Bounds on the strength of the ¹A₁ → ¹B₂ line of H₂CGe

H₂CGe is planar (yz), with C–Ge in that order along the twofold axis z. It has C–H = 1.10 Å, C–Ge = 1.80 Å and ∠HCGe = 123°. Ĥ is the Coulomb Hamiltonian of 8 electrons (32 more are frozen) in 9 orbitals: 10a₁² 4b₂² 11a₁² 4b₁² of Hartree–Fock (RHF) in cc-pVDZ, and the 5 virtual combinations closest to the STO-3G space. Its rounded integrals define a finite-basis problem, not the continuum one. Energies are in mEh, with totals counted from E(RHF) = −2114.296 Eh. The Fock levels are 10a₁ −607 (51% on Ge), 4b₂ −558 (51% on C), 11a₁ −371 (72% on Ge), 4b₁ −298 (56% on C), 5b₂ 105 (96% on Ge), 5b₁ 194 (56% on Ge), 12a₁ 485 (51% on Ge), 13a₁ 665 (47% on C) and 6b₂ 674 (50% on H). Percentages are uncertified weights of orbitals on sets of like atoms and, below, of vectors in excitations i → a of the RHF determinant (only the largest are listed). The active orbitals are then relaxed to minimize the mean energy of the two states below (CASSCF), and keep their names.

ψ₀ is the lowest of 1408 ¹A₁ states and ψ₁ the lowest of 1336 ¹B₂ states (in C₂v), ω above it. Bound T = |⟨ψ₁|Σy|ψ₀⟩|, with the sum over electrons, in bohr, and this component's oscillator strength f = ⅔ωT² (ω in Eh), given sharp floors under the next level of each symmetry. The trial pairs φ₀, φ₁ start from the determinant with RHF's occupations and its best combination of single excitations (rank 0/1), and are improved by configuration interaction up to the given excitation ranks. Bounds are rounded outwards. Widths are taken from the printed bounds; other table entries, intermediate steps and diagnostics use unrounded values.

As an exception, the bounds on f come from the printed ones on T and ω. The sines s₀ and s₁ and the margin e are rounded up, and the percentage after “at least” down.

ψ₁ is 88% 11a₁ → 5b₂. The second levels, rounded down and proved by untimed Cholesky factorizations, are β = 186 for ¹A₁ (57% 4b₁² → 5b₂²) and 207 for ¹B₂ (89% 11a₁ 4b₁ → 5b₂ 5b₁). Filling the highest eigenvalues of y in these orbitals, 1.7, 1.47, 0.04 and 0, with 8 electrons gives ‖Σy‖ ≤ 6.5.

A trial state with mean energy E and spread σ is within an angle tan θ ≤ σ/(β − E) of its target; call the resulting sines s₀ and s₁. Let t = |⟨φ₁|Σy|φ₀⟩|, and let Δ_j = √(‖Σy φ_j‖² − t²) be the size of whatever else the operator makes of φ_j. Splitting each ψ along and across its φ, Cauchy–Schwarz puts T within e = s₁Δ₀ + s₀Δ₁ + s₀s₁‖Σy‖ of t cos θ₀ cos θ₁.

At rank 4/5, tan θ₀ ≤ 24.87/(186 + 82.95) and tan θ₁ ≤ 19.33/(207 − 51.81), so s₀ = 0.0921 and s₁ = 0.124. There t = 0.6298, Δ₀ = 2.09 (47% 10a₁ → 5b₂ and 24% 4b₂ → 13a₁) and Δ₁ = 1.99 (26% 4b₂ 11a₁ → 5b₂ 13a₁ and 20% 11a₁² → 5b₂²). So e = 0.124×2.09 + 0.0921×1.99 + 0.0921×0.124×6.5 ≈ 0.52, and T lies between 0.9881×0.6298 − e and 0.6298 + e, in [0.1, 1.2]. Temple's corrections σ²/(β − E) are 2.30 and 2.41, which put ω in [132.3, 137.1] about E₁ − E₀ = 134.76.
trial pair | dimensions | ms | t | Δ₀ | Δ₁ | s₀ | s₁ | T | ω | f
rank 0/1 | 1/6 | 0.3 | 0.8458 | 2.24 | 2.19 | 0.880 | 0.988 | [0, 11] | [−1971, 770] | ≤ 63
rank 2/3 | 73/274 | 4 | 0.6586 | 2.12 | 2.00 | 0.402 | 0.606 | [0, 4.4] | [48, 186] | [0, 2.5]
rank 3/4 | 289/692 | 41 | 0.6451 | 2.12 | 1.98 | 0.360 | 0.414 | [0, 3.3] | [100, 172] | [0, 1.3]
rank 4/5 | 737/1096 | 200 | 0.6298 | 2.09 | 1.99 | 0.0921 | 0.124 | [0.1, 1.2] | [132.3, 137.1] | [0, 0.14]
rank 5/6 | 1144/1288 | 440 | 0.6295 | 2.09 | 1.99 | 0.0597 | 0.0412 | [0.40, 0.86] | [134.5, 135.8] | [0.014, 0.067]
rank 6/7 | 1357/1332 | 610 | 0.6287 | 2.09 | 1.99 | 0.0105 | 0.00615 | [0.594, 0.663] | [134.840, 134.877] | [0.0317, 0.0396]

At rank 6/7, 61% of e comes from the lower state's angle alone; the upper state is 155 below its β, and the lower one 269. T's interval, of first order in the errors, is 11% of its middle wide, while ω's, of second order, is 0.027%. This space has no diffuse or outer correlating orbitals, so the real line can lie far from the model's. The starting pair gives f = 0.0702, at least 77% too high.

Varying C–H, with new orbitals, rank 6/7 gives:
C–H | upper state | s₀ | s₁ | T | ω
1.00 Å | 88% 11a₁ → 5b₂ | 0.00945 | 0.00631 | [0.653, 0.712] | [131.309, 131.341]
1.10 Å | 88% 11a₁ → 5b₂ | 0.0105 | 0.00615 | [0.594, 0.663] | [134.840, 134.877]
1.30 Å | 87% 11a₁ → 5b₂ | 0.0159 | 0.00990 | [0.49, 0.62] | [140.592, 140.670]
1.50 Å | 85% 11a₁ → 5b₂ | 0.0258 | 0.0161 | [0.34, 0.55] | [143.30, 143.49]
1.80 Å | 69% 11a₁ → 5b₂ | 0.0573 | 0.0371 | [0, 0.51] | [133.85, 134.48]

The energy ω is higher at 1.50 Å than at any other value shown.